Temple and Schur bounds for Fe₅ as a 5-site fragment of the honeycomb lattice

Sites 1, 2, 5 are Fe³⁺ (s = 5/2); sites 3, 4 are Fe²⁺ (s = 2). H = Σ J Sᵢ·Sⱼ over 4 bonds (model values, cm⁻¹):
J = 25 on 1–3
J = 15 on 3–5
J = 6 on 3–4
J = −4 on 2–4
Bound E(S), the lowest energy of total spin S, and find the ground state's spin.

Bounds are rounded outwards (lower ones down, upper ones up), and the squared elements w and the terms of Schur's sum are rounded up. Errors and differences come from the printed numbers.

With S(…) summing spins, H is H₀ = 15 S(1,5)·S₃ − 4 S₂·S₄ plus V = 10 S₁·S₃ + 6 S₃·S₄. If S(1,5), S(1,3,5) and S(2,4) have spins a, b and c, H₀ has Kambe's levels ε = −7.5 a(a+1) + 7.5 b(b+1) − 2 c(c+1) − 15.5. Piece by piece,
  6 S₃·S(1,4) ≥ −6×2×(9/2 + 1) = −66
  4 S₁·S₃ ≥ −4×2×(5/2 + 1) = −28
Pairs in several pieces get their full J: 6 + 4 = 10 on 1–3. So V ≥ −66 − 28 = −94.

By Weyl, a sector's nth level is at least its nth ε − 94; ρ is this bound for n = 2. Its first Kambe state has ⟨H⟩ = η ≥ E, where each bond of V adds J × projection factors × the dot product of the groups it joins. V's squared elements w to other states follow from 6j symbols, and only nonzero ones are listed. Temple gives E ≥ η − Σw/(ρ − η) if η < ρ. The Schur complement gives E ≥ L if L < ρ and Σ w/(ε − 94 − L) ≤ η − L.

S = 15/2, 35 multiplets: (a, b, c) = (5, 3, 9/2) at ε = −200, (5, 4, 9/2) at −140, (4, 3, 9/2) at −125, (5, 4, 7/2) at −122, …
  η = −200 + 10×(1/2)×(−12) + 6×(−1/2)×(4/9)×(27/2) = −278, and ρ = −234.
  To (5, 4, 9/2) at −140: w = 6²×119/27 < 158.7
  To (4, 3, 9/2) at −125: w = 10²×11/6 < 183.4
  To (5, 4, 7/2) at −122: w = 6²×70/27 < 93.34
  Temple: E ≥ −278 − 435.44/44 ≥ −287.90.
  Schur: L = −285.22 works, as 158.7/51.22 + 183.4/66.22 + 93.34/69.22 ≤ 3.099 + 2.77 + 1.349 = 7.218 ≤ 7.22.

S = 13/2, 54 multiplets: (a, b, c) = (5, 3, 9/2) at ε = −200, (5, 3, 7/2) at −182, (4, 2, 9/2) at −170, (5, 4, 9/2) at −140, …
  η = −200 + 10×(1/2)×(−12) + 6×(−1/2)×(4/9)×6 = −268, and ρ = −276.
  To (5, 3, 7/2) at −182: w = 6²×25/18 = 50
  To (5, 4, 9/2) at −140: w = 6²×512/81 < 227.6
  To (4, 3, 9/2) at −125: w = 10²×11/6 < 183.4
  To (5, 4, 7/2) at −122: w = 6²×245/162 < 54.45
  Temple fails, as η ≥ ρ.
  Schur: L = −283.22 works, as 50/7.22 + 227.6/49.22 + 183.4/64.22 + 54.45/67.22 ≤ 6.926 + 4.625 + 2.856 + 0.811 = 15.218 ≤ 15.22.

S = 11/2, 73 multiplets: (a, b, c) = (5, 3, 9/2) at ε = −200, (5, 3, 7/2) at −182, (4, 2, 9/2) at −170, (5, 3, 5/2) at −168, …
  η = −200 + 10×(1/2)×(−12) + 6×(−1/2)×(4/9)×(−1/2) = −778/3, between −259.334 and −259.333, and ρ = −276.
  To (5, 3, 7/2) at −182: w = 6²×1225/648 < 68.06
  To (5, 4, 9/2) at −140: w = 6²×175/27 < 233.4
  To (4, 3, 9/2) at −125: w = 10²×11/6 < 183.4
  To (5, 4, 7/2) at −122: w = 6²×175/216 < 29.17
  Temple fails, as η ≥ ρ.
  Schur: L = −281.09 works, as 68.06/5.09 + 233.4/47.09 + 183.4/62.09 + 29.17/65.09 ≤ 13.372 + 4.957 + 2.954 + 0.449 = 21.732 ≤ 21.756.

S = 9/2, 88 multiplets: (a, b, c) = (5, 3, 9/2) at ε = −200, (5, 3, 7/2) at −182, (4, 2, 9/2) at −170, (5, 3, 5/2) at −168, …
  η = −200 + 10×(1/2)×(−12) + 6×(−1/2)×(4/9)×(−6) = −252, and ρ = −276.
  To (5, 3, 7/2) at −182: w = 6²×65/36 = 65
  To (5, 4, 9/2) at −140: w = 6²×448/81 < 199.2
  To (4, 3, 9/2) at −125: w = 10²×11/6 < 183.4
  To (5, 4, 7/2) at −122: w = 6²×125/324 < 13.89
  Temple fails, as η ≥ ρ.
  Schur: L = −279.31 works, as 65/3.31 + 199.2/45.31 + 183.4/60.31 + 13.89/63.31 ≤ 19.638 + 4.397 + 3.041 + 0.22 = 27.296 ≤ 27.31.

Diagonalization certifies −282.0925 ≤ E(15/2) ≤ −282.0924. Errors from that upper end, relative to η − E ≈ −278 + 282.0924 = 4.0924, with Schur and Ritz keeping the lowest Kambe states exactly:
  Weyl: ≥ −294 (291%)
  Temple: ≥ −287.90 (142%)
  1 state: ≥ −285.22 (76%), ≤ −278 (100%)
  2 states: ≥ −283.80 (42%), ≤ −279.63 (60%)
  3 states: ≥ −282.71 (15%), ≤ −281.16 (23%)
  7 states: ≥ −282.128 (0.87%), ≤ −282.030 (1.5%)
  9 states: ≥ −282.0981 (0.14%), ≤ −282.081 (0.28%)
  16 states: ≥ −282.0930 (0.015%), ≤ −282.0913 (0.027%)
Second-order perturbation theory, −278 − 158.7/60 − 183.4/75 − 93.34/78 ≈ −284.29, is too low by 54% of η − E.

For other spins Weyl gives E(3/2) ≥ −294 from (5, 3, 9/2), E(5/2) ≥ −294 from (5, 3, 9/2), E(7/2) ≥ −294 from (5, 3, 9/2), E(1/2) ≥ −276 from (5, 3, 7/2), and no less for the rest. Schur improves that to E(3/2) ≥ −276.37, E(5/2) ≥ −277.01 and E(7/2) ≥ −277.97. That leaves S = 13/2 and 15/2 open. With every sector diagonalized, E(15/2) ≤ −282.0924 and any other spin has E ≥ −275.659, so 15/2 is lowest, by at least 6.4334 cm⁻¹.